Contact wells on a network of wires

(a) A network has the vertices A, B, wires of lengths AB = 1, and one infinite lead at A. A continuous ψ on it has the energy ∫ψ′² − Σgᵢψ(i)², with g = (3/2, 1/2) at the vertices. Enclose the lowest energy E₀.
(b) As in (a), with g = (3/2, 3/2).
(c) As in (a), with g = (3/2, 2).

Bounds are rounded outwards (lower ones down, upper ones up). Gaps and percentages come from the rounded numbers as printed.

(a) At fixed values v on the wells, the least ∫(ψ′² + κ²ψ²) is κv·Mv. A stretch of length L adds coth κL to M's diagonal at both ends and −1/sinh κL between them, and a half-line adds 1. So E₀ ≥ −κ² exactly when κM − diag g ≥ 0, and as no off-diagonal entry is positive it is enough that κ(Mv)ᵢ ≥ gᵢvᵢ for one positive v. Rational e^κ makes M rational.

κ = ln 3 gives (coth, 1/sinh) = (5/4, 3/4) for L = 1. With v = (1, 1),
  (3/2) ln 3 ≥ 3/2, as (Mv)₁ = 9/4 − 3/4 = 3/2
  (1/2) ln 3 ≥ 1/2, as (Mv)₂ = −3/4 + 5/4 = 1/2
so E₀ ≥ −ln²3 > −1.207.

κ = ln(11/4) gives (coth, 1/sinh) = (137/105, 88/105) for L = 1. Then v = (1, 1) has Mv = (22/15, 7/15), and κv·Mv = (22/15 + 7/15) ln(11/4) < 3/2 + 1/2 = Σgv². So E₀ ≤ −ln²(11/4) < −1.023.

So −1.207 ≤ E₀ ≤ −1.023, a gap of 17% of |E₀|. Numerically (uncertified) E₀ ≈ −1.0565. On the same scale the lower bound misses it by 14%, and the upper by 3.2%.

(b) κ = ln 8 gives (coth, 1/sinh) = (65/63, 16/63) for L = 1. With v = (1, 1),
  (16/9) ln 8 ≥ 3/2, as (Mv)₁ = 128/63 − 16/63 = 16/9
  (7/9) ln 8 ≥ 3/2, as (Mv)₂ = −16/63 + 65/63 = 7/9
so E₀ ≥ −ln²8 > −4.33.

κ = ln(11/2) gives (coth, 1/sinh) = (125/117, 44/117) for L = 1. With v = (1, 2),
  (154/117) ln(11/2) ≥ 3/2, as (Mv)₁ = 242/117 − 88/117 = 154/117
  (206/117) ln(11/2) ≥ 3, as (Mv)₂ = −44/117 + 250/117 = 206/117
so E₀ ≥ −ln²(11/2) > −2.91.

κ = ln(9/2) gives (coth, 1/sinh) = (85/77, 36/77) for L = 1. Then v = (1, 2) has Mv = (90/77, 134/77), and κv·Mv = (90/77 + 268/77) ln(9/2) < 3/2 + 6 = Σgv². So E₀ ≤ −ln²(9/2) < −2.26.

So −2.91 ≤ E₀ ≤ −2.26, a gap of 25% of |E₀|. Numerically (uncertified) E₀ ≈ −2.588. On the same scale the lower bounds −4.33 and −2.91 miss it by 67% and 12%, and the upper by 13%.

(c) κ = ln 12 gives (coth, 1/sinh) = (145/143, 24/143) for L = 1. With v = (1, 1),
  (24/13) ln 12 ≥ 3/2, as (Mv)₁ = 288/143 − 24/143 = 24/13
  (11/13) ln 12 ≥ 2, as (Mv)₂ = −24/143 + 145/143 = 11/13
so E₀ ≥ −ln²12 > −6.18.

κ = ln 8 gives (coth, 1/sinh) = (65/63, 16/63) for L = 1. With v = (1, 4),
  (64/63) ln 8 ≥ 3/2, as (Mv)₁ = 128/63 − 64/63 = 64/63
  (244/63) ln 8 ≥ 8, as (Mv)₂ = −16/63 + 260/63 = 244/63
so E₀ ≥ −ln²8 > −4.33.

κ = ln 7 gives (coth, 1/sinh) = (25/24, 7/24) for L = 1. Then v = (1, 3) has Mv = (7/6, 17/6), and κv·Mv = (7/6 + 17/2) ln 7 < 3/2 + 18 = Σgv². So E₀ ≤ −ln²7 < −3.78.

So −4.33 ≤ E₀ ≤ −3.78, a gap of 13% of |E₀|. Numerically (uncertified) E₀ ≈ −4.161. On the same scale the lower bounds −6.18 and −4.33 miss it by 49% and 4.1%, and the upper by 9.2%.